Building the Kantorovich potential of four electrons on 10 sites of a triangular lattice

A finite lattice model has four electrons, at most two per site. Along two unit vectors at 60°, the sites are A (3,0), B (1,1), C (2,1), D (3,1), E (0,2), F (1,2), G (2,2), H (3,2), J (1,3), K (2,3):

      A
   B C D
  E F G H
     J K

The screened pair energy 100 exp(−r/3)/r is rounded to w = 72, 32, 26, 16, 12 at squared distances r² = 1, 3, 4, 7, 9. A pair on one site has w = 110. The mean occupations are ρ = A 0.5, B 0.2, C 0.4, D 0.5, E 0.6, F 0.2, G 0.5, H 0.5, J 0.1, K 0.5. A plan is a mixture of configurations (lists of occupied sites) with these means, and V is the least mean repulsion of any plan. No quantum state with these occupations has less.

The pair energies are
    A   B   C   D   E   F   G   H   J   K
A 110  32  72  72  16  26  32  26  16  16
B     110  72  26  72  72  32  16  26  16
C         110  72  32  72  72  32  32  26
D             110  16  32  72  72  26  32
E                 110  72  26  12  32  16
F                     110  72  26  72  32
G                         110  72  72  72
H                             110  32  72
J                                 110  72
K                                     110

Given any potential u on the sites, call a configuration's repulsion minus its sum of u its net energy. If c is the lowest of the 615 net energies, averaging gives V ≥ c + Σ u_i ρ_i. Start from the Hartree potential Σ_j w_ij ρ_j, rounded: u = A 180, B 172, C 232, D 232, E 154, F 210, G 251, H 208, J 172, K 188. The lowest is CDEK, with c = 194 − 232 − 232 − 154 − 188 = −612, so V ≥ −612 + 808.3 = 196.3.

If every lowest configuration has at most k electrons in a set S, but ρ(S) > k, raising u on S by δ gains δ(ρ(S) − k), until a fuller configuration ties. Each step scans many sets for an S with a large gain. It lists the configurations that are lowest, then one that ties with them soonest and its present net energy. A site written twice counts double, and is raised by 2δ.
1. S = BFJ has ρ = 0.5 but gets none from CDEK. BDFK has 2 there, at 210 − 172 − 232 − 210 − 188 = −592, so δ = 20/2 = 10. Now u = (180, 182, 232, 232, 154, 220, 251, 208, 182, 188), c = −612, V ≥ 201.3.
2. S = EFGJ has ρ = 1.4 but gets 1 from BDFK, CDEK. AEGH has 2 there, at 184 − 180 − 154 − 251 − 208 = −609, so δ = 3. Now u = (180, 182, 232, 232, 157, 223, 254, 208, 185, 188), c = −615, V ≥ 202.5.
3. S = GJK has ρ = 1.1 but gets 1 from AEGH, BDFK, CDEK. BDGK has 2 there, at 250 − 182 − 232 − 254 − 188 = −606, so δ = 9. Now u = (180, 182, 232, 232, 157, 223, 263, 208, 194, 197), c = −624, V ≥ 203.4.
4. S = CDFGHJ has ρ = 2.2 but gets 2 from AEGH, BDFK, BDGK, CDEK. AFGH has 3 there, at 254 − 180 − 223 − 263 − 208 = −620, so δ = 4. Now u = (180, 182, 236, 236, 157, 227, 267, 212, 198, 197), c = −632, V ≥ 204.2.
5. S = ADJ has ρ = 1.1 but gets 1 from AEGH, AFGH, BDFK, BDGK, CDEK. ADFK has 2 there, at 210 − 180 − 236 − 227 − 197 = −630, so δ = 2. Now u = (182, 182, 236, 238, 157, 227, 267, 212, 200, 197), c = −634, V ≥ 204.4.
6. S = ABC has ρ = 1.1 but gets 1 from ADFK, AEGH, AFGH, BDFK, BDGK, BDHJ, CDEK. ABGH has 2 there, at 210 − 182 − 182 − 267 − 212 = −633, so δ = 1. Now u = (183, 183, 237, 238, 157, 227, 267, 212, 200, 197), c = −635, V ≥ 204.5.
7. S = ACGJJK has ρ = 2.1 but gets at most 2 from ABGH, ADFK, AEGH, AFGH, BDFK, BDGK, BDHJ, CDEK. BDGJ has 3 there, at 254 − 183 − 238 − 267 − 200 = −634, so δ = 1. Now u = (184, 183, 238, 238, 157, 227, 268, 212, 202, 198), c = −637, V ≥ 204.6.

The lowest configurations can now be mixed into ρ, and such a plan attains the bound:
probability | configuration | repulsion | sum of u
0.3 | CDEK | 72 + 32 + 26 + 16 + 32 + 16 = 194 | 831
0.2 | AEGH | 16 + 32 + 26 + 26 + 12 + 72 = 184 | 821
0.1 | ABGH | 32 + 32 + 26 + 32 + 16 + 72 = 210 | 847
0.1 | ADFK | 72 + 26 + 16 + 32 + 32 + 32 = 210 | 847
0.1 | AFGH | 26 + 32 + 26 + 72 + 26 + 72 = 254 | 891
0.1 | BDGK | 26 + 32 + 16 + 72 + 32 + 72 = 250 | 887
0.1 | CEHJ | 32 + 32 + 32 + 12 + 32 + 32 = 172 | 809
Hence V = 0.3·194 + 0.2·184 + 0.1·210 + 0.1·210 + 0.1·254 + 0.1·250 + 0.1·172 = 204.6, which is 199.22 below the mean field, ½Σ_ij w_ij ρ_i ρ_j = 403.82. Relative to that 199.22, the gap was 4.2% initially, 1.1% after step 2, 0.20% after step 4 and 0.050% after step 6.